Choosing N-representability conditions beyond P, Q and G: two C–C π bonds and one Mg–C σ bond of the molecule C#[C][MgH]

The molecule C₂H₂Mg (SMILES C#[C][MgH], with its heavy atoms numbered from the left). It lies along z. Bond lengths in Å: C1–C2 1.21; C2–Mg 2.05. We keep 6 electrons in 6 localized RHF/cc-pVDZ orbitals, and freeze the other 20. Filled in the mean field: 1 = σ(C2–Mg), 2 = πx(C1–C2), 3 = πy(C1–C2). Empty: 4 = σ*(C2–Mg), 5 = πx*(C1–C2), 6 = πy*(C1–C2).

H = Σ h_pq E_pq + ½ Σ (pq|rs)(E_pq E_rs − δ_qr E_ps), where E_pq = a_p†a_q + b_p†b_q, and a and b annihilate up and down electrons. Our bounds are for this finite model, defined by these rounded integrals, with h_pq = h_qp, (pq|rs) = (qp|rs) = (rs|pq) and all others zero. All energies are in millihartree.
h11 = −2565, h22 = −2382, h33 = −2382, h44 = −1503, h55 = −2130, h66 = −2130, h14 = −418, h25 = 205, h36 = 205
(11|11) = 590, (11|22) = 374, (11|33) = 374, (11|44) = 401, (11|55) = 419, (11|66) = 419, (22|22) = 460, (22|33) = 423, (22|44) = 274, (22|55) = 475, (22|66) = 441, (33|33) = 460, (33|44) = 274, (33|55) = 441, (33|66) = 475, (44|44) = 320, (44|55) = 298, (44|66) = 298, (55|55) = 521, (55|66) = 480, (66|66) = 521
(12|12) = 25, (13|13) = 25, (14|14) = 85, (15|15) = 44, (16|16) = 44, (23|23) = 19, (24|24) = 8, (25|25) = 131, (26|26) = 13, (34|34) = 8, (35|35) = 13, (36|36) = 131, (45|45) = 13, (46|46) = 13, (56|56) = 21
(11|14) = 128, (11|25) = −118, (11|36) = −118, (22|14) = 75, (33|14) = 75, (44|14) = 58, (44|25) = −73, (44|36) = −73, (55|14) = 99, (55|25) = −6, (55|36) = −5, (66|14) = 99, (66|25) = −5, (66|36) = −6
(12|15) = −30, (12|24) = 6, (12|45) = −13, (13|16) = −30, (13|34) = 6, (13|46) = −13, (14|25) = −43, (14|36) = −43, (15|24) = −9, (15|45) = 19, (16|34) = −9, (16|46) = 19, (23|56) = 17, (24|45) = −8, (25|36) = 104, (26|35) = 13, (26|56) = −1, (34|46) = −8, (35|56) = −1

How cheaply can we bound the energy E of the lowest singlet to within 0.4? The variational 2-RDM (two-electron reduced density matrix) lower bound, or bootstrap, is a semidefinite program. Its unknowns are the one- and two-body moments (expectation values), and it minimizes ⟨H⟩ under conditions that the true state meets. The moments that it finds, the minimizer, need not be those of any state. They can be taken real, and averaged over spin rotations and the changes of orbitals' signs that leave H unchanged. We start with the sum rules ⟨N⟩ = 6, ⟨E_pq N⟩ = 6⟨E_pq⟩ and ⟨S²⟩ = 0, and with ⟨O†O⟩ ≥ 0 for every O that removes two electrons (the P condition), adds two (Q) or moves one (G). At each step we try further conditions, going on to larger ones, up to a limit, if none gains much. We shortlist them by their results, and from that list keep the cheapest that meets the target, or else the cheapest that gains at least two thirds as much as the best.

For orbital 1, say, α1 = a1†a1, β1 = b1†b1, α1′ = 1 − α1, n1 = E11, m1 = 2 − n1, S1 is its spin, and z1, s1 and d1 project on zero, single and double occupation. A configuration lists the number of electrons in each orbital. The upper bound comes from a trial state, here the lowest singlet eigenvector, at −8679.685. Its main configurations, with their weights rounded down, are 222000 93.5%, 211011 1.9%, 202020 1.4%, 220002 1.4%, 022200 0.48%, 112110 0.26%. Numbers are computed in floating point unless they are called proved. Proved bounds are rounded outwards. Unproved energies and gains can be off by 1 in their last digit, as we round them so that they add up. Working uses the printed numbers, an expectation value given without working uses the unrounded moments, and a 0 may be a small number rounded.

Step 1. P, Q and G give −8685.722, which leaves a gap of 6.037. We show a few of the moments, rounded, in units of 10⁻⁴. We mostly pick ones that differ a lot from the trial state's, or that a test below depends on.
moment | meaning | trial state | minimizer
d4 | σ*(C2–Mg) doubly occupied | 54 | 78
z1 | σ(C2–Mg) empty | 72 | 122
m1m2 | holes in σ(C2–Mg) times holes in πx(C1–C2) | 44 | 222
m1m3 | holes in σ(C2–Mg) times holes in πy(C1–C2) | 44 | 222
m1n4 | holes in σ(C2–Mg) times electrons in σ*(C2–Mg) | 274 | 452
E41² | a pair from σ(C2–Mg) to σ*(C2–Mg) | −1442 | −1705
E52E63 | electrons from πx(C1–C2) to πx*(C1–C2) and from πy(C1–C2) to πy*(C1–C2) | −2676 | −2992
Against the trial state, the minimizer changes the terms of H that move no electrons by +8.55. Among the others, it saves most on moving two electrons from πx(C1–C2) and πy(C1–C2) to πx*(C1–C2) and πy*(C1–C2) (−6.45), then a pair from σ(C2–Mg) to σ*(C2–Mg) (−2.23).
With K = n4 + n5 + n6 electrons excited, ⟨K(K − 1)⟩/⟨K⟩ would be 1 for double excitations alone. It is 1.13 in the trial state and 1.59 in the minimizer, whose excitations come in larger bunches.

To find the numbered tests, we scan thousands of simple inequalities at the minimizer, and pick a few that it breaks, favouring short ones with a large estimated gain. For contrast, we sometimes add one that it meets.

(1) Let T = S1 + S3 + S6, the spin of σ(C2–Mg), πy(C1–C2) and πy*(C1–C2), and X = s3 − s1 − s6. If just 3 is singly occupied, X = 1 and a spin is left over, so T² ≥ ¾. Otherwise X ≤ 0. So T² ≥ ¾X.
⟨T² − ¾X⟩ = ⟨(3/2) s1 + (3/2) s6 + 2 S1·S3 + 2 S1·S6 + 2 S3·S6⟩ = (3/2)(20) + (3/2)(232) + 2(−15) + 2(19) + 2(−155) = 76, so it holds. The trial state gives 133.

(2) W = 2 S1·S4 + S1·S2 vanishes unless σ(C2–Mg) has an unpaired electron. If only orbital 4 has one too, W ≥ −3/2, and if only 2 has, W ≥ −¾. If both have, W is ¾ in the quartet and −¾ ± ½√3 in the doublets. So, rounding down, W ≥ −(13/8) s1.
⟨(13/8) s1 + 2 S1·S4 + S1·S2⟩ = (13/8)(20) + 2(−24) + (−15) = −30.5, which is impossible. The trial state gives 24.4. Mixing in 30.5/54.9 ≈ 56% of the trial state would repair it, so alone it can close at most that much of the gap.

(3) The spin of σ(C2–Mg) can't pair fully with πx(C1–C2), πy(C1–C2) and σ*(C2–Mg) at once. They have spin j ≤ 3/2, and its product with a spin ½ is at least −(j + 1)/2. So S1·(S2 + S3 + S4) ≥ −(5/4) s1.
⟨(5/4) s1 + S1·S2 + S1·S3 + S1·S4⟩ = (5/4)(20) + (−15) + (−15) + (−24) = −29, which is impossible. The trial state gives 16.3. So alone it can close at most 29/45.3 ≈ 64% of the gap.

(4) X = α4 + β4 − α1′ takes integer values, so X(X − 1) ≥ 0.
⟨½X(X − 1)⟩ = ⟨α1′ − α1′α4 − α1′β4 + α4β4⟩ = 133 − 121 − 105 + 78 = −15, which is impossible. The trial state gives 19.3.

Erdahl's T1 condition is ⟨O†O + OO†⟩ ≥ 0 for any sum O of products of three annihilators. The three-body terms cancel. T2 is like T1, but for products of a creator followed by two annihilators. Braces limit O to some orbitals. Doublet or quartet limits O to that spin. We can ask that a few orbitals have a positive reduced density matrix, with only the electron numbers and spins that the other orbitals can complete. Its higher moments are new unknowns, shared with any other condition on those orbitals.
A condition's cost is its number of Lagrange multipliers: one for an equation or inequality, and r(r + 1)/2 for each spin block with r rows, which makes 2034 for P, Q and G. Its least eigenvalue is that of its matrix at the current minimizer, in the moments' units, with a row for each distinct product of operators. Its gain is the rise in the bound when we add it and solve again. A density matrix has a row for each allowed state. Higher moments are chosen to make the least eigenvalue as large as possible, even where kept conditions share them.
To search for good orbitals for a type of condition, we estimate the gains of many choices, solve with up to three of the most promising, and list the best. Other candidates may just take the orbitals of a numbered test. In all we solve with 17 conditions, and list 10.
condition | cost | least eigenvalue | gain
(2) alone | 1 | – | 0.115
(3) alone | 1 | – | 0.323
density matrix of {1,4} | 15 | −4.0 | 0.220
(4) for every choice of orbitals | 30 | – | 0.183
quartet T1 on {1,3,4,5,6} | 55 | −4.2 | 0.023
density matrix of {1,4,5} | 105 | −2.5 | 0.747
density matrix of {1,3,6} | 105 | −2.1 | 0.375
density matrix of {1,2,4} | 105 | −3.1 | 0.686
T1 on {1,3,4,6} | 220 | −55 | 1.343
quartet T2 on {1,3,4,6} | 300 | −52 | 1.342
We keep T1 on {1,3,4,6}, and the gap falls to 4.694.

Step 2.
moment | meaning | trial state | minimizer
z1 | σ(C2–Mg) empty | 72 | 109
m1n5 | holes in σ(C2–Mg) times electrons in πx*(C1–C2) | 82 | 324
n4n5 | electrons in σ*(C2–Mg) times electrons in πx*(C1–C2) | 43 | 247
S1·S5 | spin correlation of σ(C2–Mg) and πx*(C1–C2) | 7 | 28
E52E63 | electrons from πx(C1–C2) to πx*(C1–C2) and from πy(C1–C2) to πy*(C1–C2) | −2676 | −2927
⟨K(K − 1)⟩/⟨K⟩ is 1.49, against 1.13 in the trial state.

(5) This tests the amplitude for moving two electrons from πx(C1–C2) and σ*(C2–Mg) to σ(C2–Mg) and πx*(C1–C2) with the T2 operators u = b1†a1b5, v = b1†a1b2 and w = b1†b2a4, writing (u,v) for ⟨u†v + vu†⟩.
(u,u) = ⟨α1β1′β5 + α1′β1β5′⟩ = ⟨α1′ − α1′β1′ − α1′β5 + β1′β5⟩ = 125 − 109 − 91 + 72 = −3, which is already impossible
(v,v) = ⟨α1β1′β2 + α1′β1β2′⟩ = ⟨β1′ − α1′β1′ + α1′β2′ − β1′β2′⟩ = 125 − 109 + 67 − 56 = 27
(w,w) = ⟨β1′β2α4 + β1β2′α4′⟩ = ⟨β2′ − β1′β2′ + β1′α4 − β2′α4⟩ = 312 − 56 + 85 − 61 = 280
(u,v) = ⟨−b5†b2α1′ + b5†b2β1′⟩ = −(−13) + (−7) = 6
(u,w) = ⟨−a1†b5†b2a4⟩ = 64
(v,w) = ⟨−a4†a1β1′ + a4†a1β2′⟩ = −13 + (−38) = −51
For O = 4u − 2v − w, (O,O) = 16(−3) + 4(27) + 280 − 16(6) − 8(64) + 4(−51) = −472, which is impossible. The trial state gives 326.

(6) This tests the amplitude for moving a pair from πx(C1–C2) to πx*(C1–C2) with the T1 operators u = a1a5b5, v = a1a4b4 and w = a1a2b2.
(u,u) = ⟨α1α5β5 + α1′α5′β5′⟩ = ⟨α1′ − α1′α5 − α1′β5 + α5β5⟩ = 125 − 72 − 91 + 205 = 167
(v,v) = ⟨α1α4β4 + α1′α4′β4′⟩ = ⟨α1′ − α1′α4 − α1′β4 + α4β4⟩ = 125 − 103 − 85 + 72 = 9
(w,w) = ⟨α1α2β2 + α1′α2′β2′⟩ = ⟨1 − α1′ − α2′ − β2′ + α1′α2′ + α1′β2′ + α2′β2′⟩ = 10000 − 125 − 312 − 312 + 56 + 67 + 191 = 9565
(u,v) = ⟨a5†b5†b4a4⟩ = 34
(u,w) = ⟨a5†b5†b2a2⟩ = −1303
(v,w) = ⟨a4†b4†b2a2⟩ = 62
For O = 7u − 6v + w, (O,O) = 49(167) + 36(9) + 9565 − 84(34) + 14(−1303) − 12(62) = −3770, which is impossible. The trial state gives 2746. So alone it can close at most 3770/6516 ≈ 58% of the gap.

(7) The spin of πx*(C1–C2) can couple to σ(C2–Mg) only while that holds one electron, and S1·S5 is −¾ in a singlet and ¼ in a triplet. So S1·S5 ≤ ¼ s1.
⟨¼ s1 − S1·S5⟩ = ¼(31) − 28 = −20.25, which is impossible. The trial state gives 8.2.

Three sets in braces give the orbitals for each of O's three factors.
We solve with 14 conditions, and list 10.
condition | cost | least eigenvalue | gain
(6) alone | 1 | – | 0.200
density matrix of {1,5} | 15 | −10 | 0.142
(7) for every choice of orbitals | 30 | – | 0.211
T1 on {1,2,5} | 37 | −13 | 0.057
T2 on {1}†{1,4}{2,5} | 46 | −37 | 0.501
T1 on {2,5}{4,5}{1,4,5} | 101 | −46 | 0.811
density matrix of {1,4,5} | 105 | −2.6 | 0.439
quartet T1 | 210 | −6.1 | 0.038
T1 on {1,2,4,5} | 220 | −59 | 1.200
quartet T2 on {1,2,4,5} | 300 | −59 | 1.126
We keep T1 on {2,5}{4,5}{1,4,5}, and the gap falls to 3.883.

Step 3.
moment | meaning | trial state | minimizer
z1 | σ(C2–Mg) empty | 72 | 96
S1·S6 | spin correlation of σ(C2–Mg) and πy*(C1–C2) | 7 | 15
S2·S3 | spin correlation of πx(C1–C2) and πy(C1–C2) | −62 | −104
S3·S5 | spin correlation of πy(C1–C2) and πx*(C1–C2) | 42 | 69
E52E63 | electrons from πx(C1–C2) to πx*(C1–C2) and from πy(C1–C2) to πy*(C1–C2) | −2676 | −2903

(8) The spin of πy*(C1–C2) can couple to σ(C2–Mg) only while that holds one electron. So S1·S6 ≤ ¼ s1.
⟨¼ s1 − S1·S6⟩ = ¼(37) − 15 = −5.75, which is impossible. The trial state gives 8.2.

(9) This tests the amplitude for moving two electrons from πy(C1–C2) and σ*(C2–Mg) to σ(C2–Mg) and πy*(C1–C2) with the T2 operators u = b1†a1a4, v = b2†a1a5, w = b3†a1a6 and x = b5†a1a5.
(u,u) = ⟨α1β1′α4 + α1′β1α4′⟩ = ⟨α1′ − α1′β1′ − α1′α4 + β1′α4⟩ = 115 − 96 − 91 + 72 = 0
(v,v) = ⟨α1β2′α5 + α1′β2α5′⟩ = ⟨α1′ − α1′β2′ − α1′α5 + β2′α5⟩ = 115 − 26 − 33 + 192 = 248
(w,w) = ⟨α1β3′α6 + α1′β3α6′⟩ = ⟨α1′ − α1′β3′ − α1′α6 + β3′α6⟩ = 115 − 28 − 27 + 190 = 250
(x,x) = ⟨α1α5β5′ + α1′α5′β5⟩ = ⟨α5 − α1′α5 + α1′β5 − α5β5⟩ = 318 − 33 + 41 − 199 = 127
(u,v) = ⟨−a5†b1†b2a4⟩ = −41
(u,w) = ⟨−a6†b1†b3a4⟩ = −43
(u,x) = ⟨−a4†b5†b1a5⟩ = 16
(v,w) = ⟨−a6†b2†b3a5⟩ = 96
(v,x) = ⟨b5†b2α1′ − b5†b2α5⟩ = −7 − 0 = −7
(w,x) = ⟨−a6†b5†b3a5⟩ = 3
For O = 8u + v + w − x, (O,O) = 64(0) + 248 + 250 + 127 + 16(−41) + 16(−43) − 16(16) + 2(96) − 2(−7) − 2(3) = −775, which is impossible. The trial state gives 268. So alone it can close at most 775/1043 ≈ 74% of the gap.

T2′ extends T2 by letting each of its two squares add its own single annihilators, on any of the same orbitals, to O.
We solve with 32 conditions, and list 12. From a long list like this one we also drop some at random, but never the best of all.
condition | cost | least eigenvalue | gain
(9) alone | 1 | – | 0.279
(8) for every choice of orbitals | 30 | – | 0.057
density matrix of {1,3,5} | 105 | −1.8 | 0.123
T1 on {1,2,4,5} | 220 | −13 | 0.389
quartet T2 on {1,2,4,5} | 300 | −15 | 0.392
T2 on {1,2,3,5}†{1}{4,5,6} | 378 | −12 | 0.293
T1 on {1,2,3}{1,2,3}{4,5,6} | 423 | −15 | 0.774
T2′ on {1,3,5} | 606 | −27 | 0.101
T1 on {1,2,4,5,6} | 875 | −14 | 0.542
quartet T2 on {1,2,3,5}†{1,2,5,6}{2,3,4,5,6} | 1596 | −21 | 1.122
density matrices of {1,2,4,5} and {1,4,5,6} | 1720 | −0.75 | 1.220
T2′ on {1,2,3,5,6}†{4,5,6}{4,5,6} | 1773 | −19 | 1.367
We keep quartet T2 on {1,2,3,5}†{1,2,5,6}{2,3,4,5,6}, and the gap falls to 2.761.

Step 4.
moment | meaning | trial state | minimizer
n5 | electrons in πx*(C1–C2) | 576 | 625
m1n4 | holes in σ(C2–Mg) times electrons in σ*(C2–Mg) | 274 | 306
S2·S3 | spin correlation of πx(C1–C2) and πy(C1–C2) | −62 | −81
E21² | a pair from σ(C2–Mg) to πx(C1–C2) | 92 | 118
E52E63 | electrons from πx(C1–C2) to πx*(C1–C2) and from πy(C1–C2) to πy*(C1–C2) | −2676 | −2909
Against the trial state, the minimizer changes the terms of H that move no electrons by +4.93. Among the others, it saves most on moving two electrons from πx(C1–C2) and πy(C1–C2) to πx*(C1–C2) and πy*(C1–C2) (−4.77).

(10) This tests the amplitude for moving a pair from σ(C2–Mg) to πx(C1–C2) with the T1 operators u = a1b1a4, v = a1a4b4, w = a2b2a4 and x = a3b3a4.
(u,u) = ⟨α1β1α4 + α1′β1′α4′⟩ = ⟨α4 + α1′β1′ − α1′α4 − β1′α4⟩ = 93 + 81 − 87 − 66 = 21
(v,v) = ⟨α1α4β4 + α1′α4′β4′⟩ = ⟨α1′ − α1′α4 − α1′β4 + α4β4⟩ = 113 − 87 − 66 + 57 = 17
(w,w) = ⟨α2β2α4 + α2′β2′α4′⟩ = ⟨α4 + α2′β2′ − α2′α4 − β2′α4⟩ = 93 + 174 − 15 − 17 = 235
(x,x) = ⟨α3β3α4 + α3′β3′α4′⟩ = ⟨α4 + α3′β3′ − α3′α4 − β3′α4⟩ = 93 + 169 − 14 − 18 = 230
(u,v) = ⟨b4†b1α1′ − b4†b1α4⟩ = 10 − 14 = −4
(u,w) = ⟨a2†b2†b1a1⟩ = 59
(u,x) = ⟨a3†b3†b1a1⟩ = 55
(v,w) = ⟨−a1†b4†b2a2⟩ = 5
(v,x) = ⟨−a1†b4†b3a3⟩ = 2
(w,x) = ⟨a3†b3†b2a2⟩ = 45
For O = 5u + v − w − x, (O,O) = 25(21) + 17 + 235 + 230 + 10(−4) − 10(59) − 10(55) − 2(5) − 2(2) + 2(45) = −97, which is impossible. The trial state gives 110. So alone it can close at most 97/207 ≈ 47% of the gap.

We solve with 9 conditions, and list 6.
condition | cost | least eigenvalue | gain
(10) alone | 1 | – | 0.031
(10) with any coefficients | 10 | −3.8 | 0.032
density matrix of {1,3,6} | 105 | −0.34 | 0.042
T2′ on {1,2,3,5,6}†{4,5,6}{4,5,6} | 1773 | −8.1 | 0.759
quartet T2 on {1,3,5,6}†{1,3,4,5,6}{2,3,4,5,6} | 1830 | −6.7 | 0.220
all of T1 | 2695 | −11 | 0.626
We keep T2′ on {1,2,3,5,6}†{4,5,6}{4,5,6}, and the gap falls to 2.002.

Step 5.
moment | meaning | trial state | minimizer
m1m3 | holes in σ(C2–Mg) times holes in πy(C1–C2) | 44 | 95
m1n4 | holes in σ(C2–Mg) times electrons in σ*(C2–Mg) | 274 | 308
m1n5 | holes in σ(C2–Mg) times electrons in πx*(C1–C2) | 82 | 138
m2n4 | holes in πx(C1–C2) times electrons in σ*(C2–Mg) | 44 | 89
E52E63 | electrons from πx(C1–C2) to πx*(C1–C2) and from πy(C1–C2) to πy*(C1–C2) | −2676 | −2803

(11) This tests the amplitude for moving two electrons from πx(C1–C2) and σ*(C2–Mg) to σ(C2–Mg) and πx*(C1–C2) with the T1 operators u = b1a2a4, v = b1a4a5, w = a1b1a5 and x = a2a4b4.
(u,u) = ⟨β1α2α4 + β1′α2′α4′⟩ = ⟨α4 + β1′α2′ − β1′α4 − α2′α4⟩ = 96 + 26 − 67 − 22 = 33
(v,v) = ⟨β1α4α5 + β1′α4′α5′⟩ = ⟨β1′ − β1′α4 − β1′α5 + α4α5⟩ = 115 − 67 − 38 + 17 = 27
(w,w) = ⟨α1β1α5 + α1′β1′α5′⟩ = ⟨α5 + α1′β1′ − α1′α5 − β1′α5⟩ = 305 + 82 − 31 − 38 = 318
(x,x) = ⟨α2α4β4 + α2′α4′β4′⟩ = ⟨α2′ − α2′α4 − α2′β4 + α4β4⟩ = 295 − 22 − 22 + 58 = 309
(u,v) = ⟨a5†a2β1′ − a5†a2α4⟩ = −16 − (−8) = −8
(u,w) = ⟨−a1†a5†a4a2⟩ = −100
(u,x) = ⟨−b4†b1α2′ + b4†b1α4⟩ = −(−17) + 17 = 34
(v,w) = ⟨a4†a1β1′ − a4†a1α5⟩ = 10 − (−16) = 26
(v,x) = ⟨−a5†b1†b4a2⟩ = 60
(w,x) = 0
For O = 11u + 4v + 3w − 2x, (O,O) = 121(33) + 16(27) + 9(318) + 4(309) + 88(−8) + 66(−100) − 44(34) + 24(26) − 16(60) − 12(0) = −613, which is impossible. The trial state gives 857.

We solve with 11 conditions, and list 9.
condition | cost | least eigenvalue | gain
density matrix of {1,3,4,6} | 860 | −0.43 | 0.314
density matrix of {1,2,4,5} | 860 | −0.42 | 0.187
T1 on {1,2,4,5,6} | 875 | −8.8 | 0.097
density matrices of {1,2,4,5} and {1,3,4,6} | 1720 | −0.43 | 0.605
T1 on {1,4,5}{1,3,4,6}{2,3,4,5,6} | 1901 | −9.3 | 0.217
all of T1 | 2695 | −14 | 0.443
quartet T2 on {1,2,3,5,6}†{1,3,4,5,6}{2,3,4,5,6} | 2850 | −8.2 | 0.218
T2′ on {1,2,3,4,6}†{4,6}{1,2,3,4} | 4285 | −6.2 | 0.059
all of T2′ | 30201 | −41 | 1.439
We keep all of T2′, and the gap falls to 0.563.

We stop here, as the conditions have grown too costly.

These five additions cost 33891, and fall short of the target. Leaving out each addition in turn would lose 0.000, 0.000, 0.000, 0.000 and 1.439. For comparison, P, Q and G would leave 2.173 with all of T1 at a cost of 2695.

For the conditions that we kept, the Lagrange multipliers write H as a constant plus terms with nonnegative expectation values (a sum-of-squares certificate, too long to print). Rounding them and the trial state, checking in exact arithmetic and rounding the result outwards proves −8680.248 ≤ E ≤ −8679.684.
Evaluating the certificate in the trial state shows where the remaining gap is, rounded so as to add up: 0.002 in P, 0.005 in Q, 0.300 in G and 0.256 in all of T2′. The other conditions have under 0.001 each.